The magnetization curve of the spin-(1, ½, ½) Heisenberg chain with pendant triangles

Each cell n ∈ ℤ has spins aₙ, bₙ and cₙ of lengths 1, ½ and ½ (ħ = 1), and

H = H₀ − h Sᶻ_total, with H₀ = Σₙ [aₙ·aₙ₊₁ + 1.5 (aₙ·bₙ + aₙ·cₙ) + 2 bₙ·cₙ].

Bound M, the ground state's Sᶻ per cell, for h ≥ 0.

Bounds on energies, M and h are rounded outwards (lower ones down, upper ones up). Widths come from the printed bounds.

Let e(h) be the ground-state energy per cell. At h = 2, the translates of

K = a₁·a₂ + 1.5 a₁·b₁ + 1.5 a₁·c₁ + 2 b₁·c₁ − 1.7 aᶻ₁ − 0.3 aᶻ₂ − 2 bᶻ₁ − 2 cᶻ₁

add up to H. The lowest sectors of K begin at −2.653 for total Sᶻ = −1 (8 states), −4.302 for 0 (10), −4.254 for 1 (8) and −3.258 for 2 (4). The lowest is a root of 200λ³ + 1300λ² + 1958λ + 287. So e(2) ≥ −4.302.

Below, L ≤ e comes in the same way from clusters of up to eight spins, with the best added operator that cancels between translates. These are separate certificates, which are not printed, and L(2) = −3.843 improves on the bound from K. A matrix-product state with ⟨H₀⟩ ≤ ε and magnetization m (both rounded safely) gives e ≤ U = ε − hm, rounded up. Reversing all spins shows that M ≥ 0 for h > 0. A ground state at h is a trial state at h′, so (h′ − h)M ≤ U(h) − L(h′), and the best h′ on each side gives the last column. A cluster certificate proves M = 2 for h > 6.001.

h | ε | m | U | L | proved M
0 | −2.9486 | 0 | −2.9486 | −3.029 | within ±0.31
0.5 | −2.8121 | 0.5 | −3.0621 | −3.1 | 0.06 to 0.53
1 | −2.8121 | 0.5 | −3.3121 | −3.343 | 0.42 to 0.54
1.5 | −2.8121 | 0.5 | −3.5621 | −3.593 | 0.462 to 0.562
2 | −2.8121 | 0.5 | −3.8121 | −3.843 | 0.47 to 0.71
2.5 | −1.786 | 0.9118 | −4.0655 | −4.166 | 0.48 to 1.18
3 | −1.3731 | 1.0621 | −4.5594 | −4.661 | 0.78 to 1.33
3.5 | −0.9169 | 1.2026 | −5.126 | −5.236 | 0.96 to 1.43
4 | −0.4003 | 1.3403 | −5.7615 | −5.883 | 1.10 to 1.58
4.5 | 0.1891 | 1.479 | −6.4664 | −6.55 | 1.23 to 1.69
5 | 0.8359 | 1.6152 | −7.2401 | −7.34 | 1.38 to 1.76
5.5 | 1.5461 | 1.7504 | −8.0811 | −8.17 | 1.53 to 1.84
6 | 3.00001 | 2 | −8.99999 | −9.00001 | 1.65 to 2
6.5 | 3 | 2 | −10 | −10 | 2

The trial energy −2.8121 − 0.5h exceeds L(0.5) by at most 0.0379 and L(2) by at most 0.0309, so 0.5 − 0.0379/(h − 0.5) ≤ M ≤ 0.5 + 0.0309/(2 − h) in between. For 0.875 ≤ h ≤ 1.625, this keeps M within 0.39 to 0.59, where 1/2 is 1/4 of saturation. The trial state at h = 0.5 has, averaged over n, ⟨aᶻₙ⟩ = 0.099, ⟨bᶻₙ⟩ = 0.201, ⟨cᶻₙ⟩ = 0.201, ⟨aₙ·aₙ₊₁⟩ = −1.154, ⟨aₙ·bₙ⟩ = −0.386, ⟨aₙ·cₙ⟩ = −0.386 and ⟨bₙ·cₙ⟩ = −0.250.

At h = 1.5, the rows 0.5 and 2 give (−3.1 + 3.5621)/1 ≤ M ≤ (−3.5621 + 3.843)/0.5. That interval depends on the cluster (a run of sites in the order a₁, b₁, c₁, a₂, …) as follows. The row a₁…a₂ beats the −4.302 of K on the same cluster, because K has only simple weights and no other added operator.

best of up to three clusters of each length, by the sum of both L | L(0.5) | L(2) | M(1.5) | width, as a part of saturation | time
a₁…a₂ | −3.528 | −4.266 | 0.03 to 1.41 | 69% | 0.07 s
c₁…a₃ | −3.527 | −4.215 | 0.03 to 1.31 | 64% | 0.1 s
a₁…c₂ | −3.50001 | −4.141 | 0.06 to 1.16 | 55% | 0.1 s
a₁…a₃ | −3.109 | −3.847 | 0.45 to 0.57 | 6.0% | 1 s
first table (up to 8 spins) | −3.1 | −3.843 | 0.462 to 0.562 | 5.0% | 4 s

The rounded table can't prove an exactly flat plateau, but it limits how wide one can be. A state of magnetization M has ⟨H₀⟩ ≥ L + hM for every row of the first table. To be a ground state it must lie at or below every trial energy, which is possible only between the fields listed here for chosen values of M.

M | ⟨H₀⟩ ≥ | lowest h | highest h
0 | −3.029 | 0 | (−2.8121 + 3.029)/0.5 ≤ 0.44
1/2 | −2.843 | (−2.843 + 2.9486)/0.5 ≥ 0.21 | (−1.786 + 2.843)/(0.9118 − 0.5) ≤ 2.57
1 | −1.661 | (−1.661 + 2.8121)/(1 − 0.5) ≥ 2.30 | (−0.9169 + 1.661)/(1.2026 − 1) ≤ 3.68